A donor in a parabolic wire

The confinement has ω_x = 0.2 and ω_y = 0.2. In effective atomic units and without spin, H = ½p² + 0.02x² + 0.02y² − 1/r. Enclose E, the second level with L_z = m = 2 and even parity under z → −z, in the 3D continuum.

Bounds, including intermediate ones, are rounded outwards (lower ones down, upper ones up). Gaps and percentages come from the printed numbers.

Expanded, H = H₀ − 1/r with H₀ = ½p² + 0.02ρ², where ρ² = x² + y². Its transverse frequency is 0.2. Its spectrum in the sector starts at E₀ = 3·0.2 = 0.6.

Dropping the harmonic terms leaves the Coulomb level n = 4, so E ≥ −1/32. The tangent 0.02ρ² ≥ 0.38457 − 1.84875/ρ² turns |m| = 2 into 0.55 and n into 2.55, so E ≥ 0.30767. Giving 0.145p² to the attraction puts its level n = 4 at −0.03125/0.29. Then H₀ − 0.145p² starts at 0.6·√0.71 ≥ 0.50556. Together, E ≥ 0.39780.

To prove E ≥ ε, show that H − ε has at most one negative eigenvalue. For a share t of the kinetic energy, write H − ε = [t(p² + λ²)/2 − 1/r] + W. The bracket is diagonal in the Sturmians, which are Coulomb functions with the common exponent λ and ⟨1/r⟩ = 1. Its entries are tλn − 1, with n = radial nodes + ℓ + 1, so only the first few are negative. If W ≥ 0, then W ≥ WP(PWP)⁻¹PW for any projector P (Aronszajn), and with P on a few Sturmians that leaves a finite matrix. For one function φ, with w = ⟨s, Wφ⟩ on each Sturmian s, the determinant changes sign, so that one negative eigenvalue is lifted, if ⟨φ, Wφ⟩ + Σw²/(tλn − 1) < 0. Sturmians left out of a table have w = 0.

Take t = 0.19, λ = 1.1 and ε = 0.425. Then H₀ − 0.095p² starts at 0.6·√0.81 ≥ 0.54000. That is at least ε + tλ²/2 = 0.53995, so W ≥ 0. For the single Sturmian φ with nℓ = 4d,
  Wφ = [3.564/r − 1.03 + 0.02ρ²]φ.
The table has each operator's element between s and φ at λ = 1. By scaling, w is their sum with the weights −1.03/1.1 ≈ −0.936364 and 0.02/1.1³ ≈ 0.0150263, plus 3.564 for s = φ.
s (nℓ) | overlap | ρ² | w | tλn − 1 | w²/(tλn − 1)
3d | −√6/2 | −18√6 | 0.4843 | −0.373 | −0.6288
4d | 4 | 108 | 1.441 | −0.164 | −12.66
5d | −√14/2 | −216√14/7 | 0.01689 | 0.045 | 0.0063
5g | 0 | 25√42/7 | 0.3478 | 0.045 | 2.688
6d | 0 | 90√21/7 | 0.8853 | 0.254 | 3.086
6g | 0 | −16√105/7 | −0.3519 | 0.254 | 0.4875
7d | 0 | −18√21/7 | −0.1771 | 0.463 | 0.06774
7g | 0 | √2310/7 | 0.1032 | 0.463 | 0.02300
The last column and ⟨φ, Wφ⟩ = 1.441 add up to −5.5 < 0. That lifts one of the two negative eigenvalues, so E ≥ 0.425.

Now P takes all Sturmians with n ≤ N. The upper bound is Rayleigh–Ritz's in the same shells, with its own λ, and both are checked in interval arithmetic.
N | functions | λ | t | lower | upper | gap/binding | seconds, given λ
4 | 2 | 0.9 | 0.23 | 0.433 | 0.89 | 5.1 | 0.009
5 | 4 | 1.1 | 0.16 | 0.453 | 0.66 | 2.3 | 0.008
7 | 9 | 1.1 | 0.13 | 0.480 | 0.565 | 0.94 | 0.009
9 | 16 | 1.1 | 0.113 | 0.496 | 0.532 | 0.40 | 0.01
12 | 30 | 1.1 | 0.1042 | 0.5044 | 0.5196 | 0.17 | 0.02
16 | 56 | 1.1 | 0.101 | 0.5077 | 0.5118 | 0.045 | 0.02
22 | 110 | 1.5 | 0.0633 | 0.50936 | 0.50992 | 0.0062 | 0.04
30 | 210 | 1.5 | 0.063 | 0.509698 | 0.5097271 | 3.2e-4 | 0.07
42 | 420 | 1.5 | 0.063 | 0.50971936 | 0.509719708 | 3.9e-6 | 0.2
53 | 676 | 2 | 0.039 | 0.5097196531 | 0.5097196587 | 6.2e-8 | 0.7
The binding energy obeys 0.0902803413 ≤ E₀ − E ≤ 0.0902803469, and relative gaps use its lower end. The earlier lower bounds fall short of the best upper one by 599% (free atom), 224% (tangent), 124% (shared kinetic energy) and 94% (one-function projection). For a host like CdTe (mass 0.1, permittivity 10) the energy unit is 27.2 meV, so this level lies about 2.46 meV below E₀.

Keeping only the lowest angular momenta, at N = 30 and the same λ, with t searched afresh:
max ℓ | its weight in ψ at N = 53 (uncertified) | lower | upper
2 | 0.0933 | 0.413 | 0.77
4 | 0.3712 | 0.469 | 0.62
6 | 0.2897 | 0.496 | 0.554
8 | 0.1445 | 0.5013 | 0.530
10 | 0.0616 | 0.5041 | 0.5189

The best Ritz function's moments (uncertified) are ⟨1/r⟩ ≈ 0.137, ⟨ρ²⟩ ≈ 14.4 and ⟨z²⟩ ≈ 66.9.

Other levels, bounded the same way:
sector | level | lower | upper | level − E ≥ | ≤
m = 0, even in z | 1 | −0.464607 | −0.464603 | −0.974327 | −0.974322
m = 0, odd in z | 1 | −0.014276 | −0.014257 | −0.523996 | −0.523976
m = 1, even in z | 1 | 0.078644 | 0.078646 | −0.431076 | −0.431073
m = 2, even in z | 1 | 0.359004 | 0.359028 | −0.150716 | −0.150691

Varying a factor on the confining frequencies:
factor | E₀ | binding at least | at most
0.3 | 0.18 | 0.066417 | 0.066420
0.7 | 0.42 | 0.082633 | 0.082634
1 | 0.6 | 0.090280 | 0.090281
1.4 | 0.84 | 0.097849 | 0.097853